Ground-state conditions on ⟨ZZ⟩ for the transverse-field Ising antiferromagnet on the maple-leaf lattice, J = (1, 1, 1), h = 3

Spins 1/2 with Pauli matrices X, Y, Z sit on the infinite maple-leaf lattice (3⁴.6). Its 2D cell has six sites (A1 to A6), and A4(0,−1) is A4 shifted by (0,−1) cells. Each cell's 15 bonds form three symmetry classes:
class 1, J₁ = 1: A1–A2, A1–A5, A2–A5, A3–A4, A3–A6, A4–A6 (making triangles)
class 2, J₂ = 1: A1–A4(0,−1), A2–A6, A3–A5(−1,0) (making dimers)
class 3, J₃ = 1: A1–A3(1,0), A1–A6(0,−1), A2–A3, A2–A4(0,−1), A4–A5(−1,0), A5–A6 (making hexagons)
H = Σ J ZᵢZⱼ − h Σ Xᵢ counts each bond once, with h = 3. Bound z₂, the mean of ⟨ZZ⟩ over the class-2 bonds, from both sides, for every periodic state that has the least energy per site, e.

Bounds and ranges are rounded outwards (lower ends down, upper ends up). Widths and percentages come from the printed numbers.

Let z₁, z₂, z₃ be the means of ⟨ZZ⟩ over each class and x that of ⟨X⟩ over the sites. Then e = z₁ + 0.5 z₂ + z₃ − 3x. A ground state is stationary, ⟨[H, O]⟩ = 0 for any local O. It is also stable, ⟨P†[H, P]⟩ ≥ 0, as no local operator P can lower its energy (Bratteli–Kishimoto–Robinson). Both conditions are linear in the state, so they survive averaging over symmetries.

Call A1 site 0 and its neighbours A2, A5, A4(0,−1), A3(1,0), A6(0,−1) sites 1 to 5. Then
  [H, Z₀]/2i = 3Y₀
  [H, Y₀]/2i = −3Z₀ − X₀Z₁ − X₀Z₂ − X₀Z₃ − X₀Z₄ − X₀Z₅
For P = aZ₀ + ibY₀, stability reads a²(3x) + 2ab(3) + b²(3x − 2z₁ − z₂ − 2z₃) ≥ 0 for all real a and b. So x > 0 and, since |⟨ZZ⟩| ≤ 1, the determinant gives 3x² + 5x ≥ 3. That alone proves x ≥ 0.468.
Stationarity of Y₀Z₁, with equivalent strings merged, is
  −x + 3⟨Y₀Y₁⟩ − 3z₁ − ⟨X₀Z₁Z₂⟩ − ⟨X₀Z₁Z₃⟩ − ⟨X₀Z₁Z₄⟩ − ⟨X₀Z₁Z₅⟩ = 0.

Any state bounds e from above. These repeat a unit along the given cell vectors, perhaps with commuting or disjoint gates on top, so that interval arithmetic can evaluate them on the infinite lattice.
optimized unit | repeated by | e ≤
six unentangled spins | (1,0) (0,1) | −3 + 10⁻⁶
six spins with 15 commuting gates exp(−iθSᶻSᶻ), one a bond, in local axes | (1,0) (0,1) | −3.1592
one 16-site and one 8-site cluster | (2,0) (1,2) | −3.1243
two 12-site clusters joined by six 4-site gates | (2,4) (1,0) | −3.1631

The matrix ⟨P†Q⟩ over any list of operators is positive semidefinite in every state. A ground state averaged over symmetries keeps its energy, so entries can be equated under translations and 6 point operations, and many vanish or coincide by spin symmetries and time reversal. Optimizing over the remaining entries, or moments, is a semidefinite program, whose dual certificate is verified in interval arithmetic. The list is centred on A1, with 1 included, and reach is the sum of an operator's sites' distances from the centre, in bonds. This positivity uses X, Y, Z to reach 3 (90); H's own bond strings to reach 4 (27); other Pauli strings on bonds to reach 2 (72). Stability uses X, Y, Z to reach 1 (18); bond strings to reach 1 (45). The equations come from those short products O of two listed operators whose commutator needs no new moment. Each row minimizes and maximizes z₂, and also e where no trial energy is assumed.
row | constraints | moments | equations | z₂ | width, of the possible 2 | e | seconds for z₂
1 | positivity, and e at most the unentangled state's | 1300 | 0 | −0.433 to 0.243 | 34% | ≥ −3.1723 | 1
2 | positivity, and e at most the best trial state's | 1300 | 0 | −0.184 to −0.026 | 7.9% | ≥ −3.1723 | 2
3 | positivity and stationarity, with no trial state | 1300 | 37 | −1.000 to 0.990 | 99.5% | −3.1722 to 3.4463 | 1
4 | row 3, and stability for P on one site | 1300 | 37 | −0.173 to −0.009 | 8.2% | −3.1722 to −3.0084 | 2
5 | row 3, and stability for sums of one-site operators | 1300 | 37 | −0.125 to −0.079 | 2.3% | −3.1722 to −3.1318 | 2
6 | row 5, with bond strings in those sums | 1396 | 73 | −0.112 to −0.096 | 0.80% | −3.1721 to −3.1625 | 2
7 | row 6 without stationarity | 1396 | 0 | −0.124 to −0.083 | 2.1% | −3.1723 to −3.1608 | 3
8 | row 6, and e at most the best trial state's | 1396 | 73 | −0.112 to −0.096 | 0.80% | ≥ −3.1721 | 2
9 | row 8 with longer lists | 3474 | 85 | −0.108 to −0.101 | 0.35% | ≥ −3.1715 | 24

Row 9 takes products of spins two steps apart to reach 2 (135) for positivity. The trial energy alone (row 2) leaves a window of 0.158, stability and stationarity alone (row 6) leave 0.016, and together (row 8) they leave 0.016. With no wavefunction at all, the conditions prove e ≤ −3.1625, which beats the unentangled state but not the best one.

The rows' certificates aren't printed. Row 9 gives the best lower bound on e, and a trial state the best upper one. So −3.1715 ≤ e ≤ −3.1631, which is 0.1631 to 0.1715 below the unentangled state's −3. Diagonalizing 12 sites with periods (1,2) (1,0) gives an uncertified −3.1577, which the upper bound rules out for the infinite lattice.
The result is −0.108 ≤ z₂ ≤ −0.101, from row 9. The unentangled state has 0.000, which is ruled out, and the best trial state has −0.109, which is ruled out. Row 8 also bounds other symmetry-averaged means:
mean | proved range
z₁ | −0.123 to −0.109
z₃ | −0.161 to −0.139
x | 0.944 to 0.955
ZZ on A1–A6 (2 steps apart) | 0.029 to 0.073
ZZ on A1–A2(1,0) (2 steps apart) | 0.011 to 0.067
ZZ on A1–A4(1,−1) (3 steps apart) | −0.060 to 0.026

At other fields, row 6 needs no trial state to give:
h | z₂ | e | width of e's range, relative to its lower end
1 | −0.368 to 0.209 | −1.4884 to −1.2601 | 15%
2 | −0.163 to −0.052 | −2.2475 to −2.2076 | 1.8%
4 | −0.091 to −0.086 | −4.1337 to −4.1305 | 0.077%
5 | −0.077 to −0.075 | −5.1097 to −5.1084 | 0.025%
7 | −0.059 to −0.058 | −7.0810 to −7.0805 | 0.0071%